A spin-5 Bose gas with collision energies 2, 3, 0, 6, 3, 3: bounds for all particle numbers

N bosons of spin f = 5 share one spatial mode, so each has 11 states. With n_F the number of pairs of total spin F = 0, 2, 4, 6, 8, 10,
H = 2 n₀ + 3 n₂ + 6 n₆ + 3 n₈ + 3 n₁₀.
Bound the ground-state energy E_N for every N, and the energy per pair e = lim 2E_N/N².

Bounds are rounded outwards (lower ones down, upper ones up), and the certificate's constant and x_F terms down. Gaps and percentages come from the printed numbers, and pair fractions are rounded to sum to 1.

The energy per pair is linear in the fractions x_F of pairs with each F, and any condensate bounds it from above. In one Zeeman state the x_F are squared Clebsch–Gordan coefficients, and the energies are about 3 for |5⟩, 3 for |4⟩, 3.988 for |3⟩, 2.805 for |2⟩, 3.030 for |1⟩ and 2.959 for |0⟩. The lowest has x = (0, 0, 35/143, 168/935, 252/1235, 120/323). Among all superpositions of two Zeeman states, the following have the two lowest interior minima. The state √p |4⟩ + √(1 − p) |−1⟩ has 3 p² + (7365/2431) (1 − p)² + (8583/2431) p(1 − p), which is at most 2.390 at p = 0.506. The state √p |5⟩ + √(1 − p) |−4⟩ has 3 p² + 3 (1 − p)² + (9699/2431) p(1 − p), which is 24285/9724 ≤ 2.498 at p = 1/2. Varying all 11 amplitudes gives e ≤ 2.388, with x ≈ (0, 0.0439, 0.2436, 0.0394, 0.4316, 0.2415).

For k = 1, …, 10, the rank-k multipole's square, N + 2 Σ R_k(F) n_F with the 6j symbol R_k(F) = 11{5 5 F; 5 5 k}, isn't negative. So G_k = Σ R_k(F) x_F ≥ −1/(N − 1), which tends to 0. Minimizing over the x_F under such conditions bounds e from below. Start from e ≥ 0 at x₄ = 1, and each time impose the violated one that gains most. Only the closest runners-up are named, and bounds come from the unrounded minima.
1. G₇ = (−6630 x₀ + 3366 x₂ − 2720 x₄ + 2439 x₆ + 1089 x₈ + 25 x₁₀)/6630 is −16/39 there. Imposing G₇ ≥ 0 gives e ≥ 1.340, at x₂ = 80/179 and x₄ = 99/179. In its place, G₁ (which was −0.67) would give 1.333 and G₄ (which was −0.46) would give 0.627.
2. G₁ = (−30 x₀ − 27 x₂ − 20 x₄ − 9 x₆ + 6 x₈ + 25 x₁₀)/30 is −0.771 there. Imposing G₁ ≥ 0 gives e ≥ 2.131, at x₂ ≈ 0.230, x₄ ≈ 0.290 and x₁₀ ≈ 0.480. In its place, G₈ (which was −0.11) would give 1.817, G₄ (which was −0.18) would give 1.731 and G₆ (which was −0.086) would give 1.522.
3. G₄ = (234 x₀ + 36 x₂ − 107 x₄ + 36 x₆ + 36 x₈ + 36 x₁₀)/234 is −0.023 there. Imposing G₄ ≥ 0 gives e ≥ 2.183, at x₀ ≈ 0.012, x₂ ≈ 0.236, x₄ ≈ 0.268 and x₁₀ ≈ 0.484. In its place, G₈ (which was −0.058) would give 2.156.
4. G₈ = (41990 x₀ − 18734 x₂ + 6460 x₄ + 14611 x₆ + 2001 x₈ + 25 x₁₀)/41990 is −0.052 there. Imposing G₈ ≥ 0 gives e ≥ 2.196, at x₀ ≈ 0.009, x₂ ≈ 0.142, x₄ ≈ 0.265, x₈ ≈ 0.273 and x₁₀ ≈ 0.311. In its place, G₆ (which was −0.029) would give 2.186.
All 10 now hold. As Σ x_F = 1,
2 x₀ + 3 x₂ + 6 x₆ + 3 x₈ + 3 x₁₀ ≥ 2.1957 + 2.091 G₇ + 0.5474 G₁ + 2.207 G₄ + 0.2351 G₈ + 2.7779 x₆,
so for every N, 2.1957 N(N − 1) − 5.0805 N ≤ 2E_N ≤ 2.388 N(N − 1). This certificate is rounded. The unrounded one, which isn't printed, proves the stronger 2.196.

Unrounded, the best condensate has, for k ≤ 8, G₁ ≈ 0.074, G₂ ≈ 0.00043, G₃ ≈ 0.00051, G₄ ≈ 0.0050, G₅ ≈ 0.25, G₆ ≈ 0.17, G₇ ≈ 0.0086, G₈ ≈ 0.052. With its energy rounded up to 2.388, the excess of 0.1923 over 2.1957 comes from the certificate's terms (multiplier times value in the unrounded state), led by 2.7779·0.0394 for x₆ (57%), 0.5474·0.0738 for G₁ (21%), 2.091·0.00863 for G₇ (9%), 0.2351·0.0523 for G₈ (6%) and 2.207·0.00496 for G₄ (6%). The other 1% is rounding.

Any q of the bosons have at least the q-particle ground energy, so that energy per pair also bounds e. It can be taken for the plain H, or after subtracting the best multiples of the G_k.
q | levels | e ≥, plain | e ≥, with G_k | gap | time
2 | 6 | 0.000 | 2.196 | 25% | 1 ms
3 | 18 | 1.204 | 2.196 | 25% | 0.1 s
4 | 55 | 1.625 | 2.198 | 24% | 0.3 s
6 | 338 | 1.933 | 2.230 | 20% | 1 s
Gaps are shares of 19/6 − 2.388, the gain over the mean pair energy. So 2.230 ≤ e ≤ 2.388, with the lower bound from the row q = 6, whose own certificate isn't printed. With the energy capped at that upper bound, the linear program proves that the optimal condensate has x₀ ≤ 0.052 and a spin per boson, √(30 G₁), of at most 2.65.

At finite N, the bounds on E_N are:
N | ≥ (same certificate) | ≥ (linear program at this N) | ≤ (diagonalization) | ≤ (condensate)
5 | 9.2 | 10.0 | 18.1 | 23.9
6 | 17.6 | 18.6 | 29.1 | 35.9
8 | 41.1 | 42.2 | 57.9 | 66.9
9 | 56.1 | 57.3 | 76.3 | 86.0
12 | 114.4 | 115.8 | 144.8 | 157.7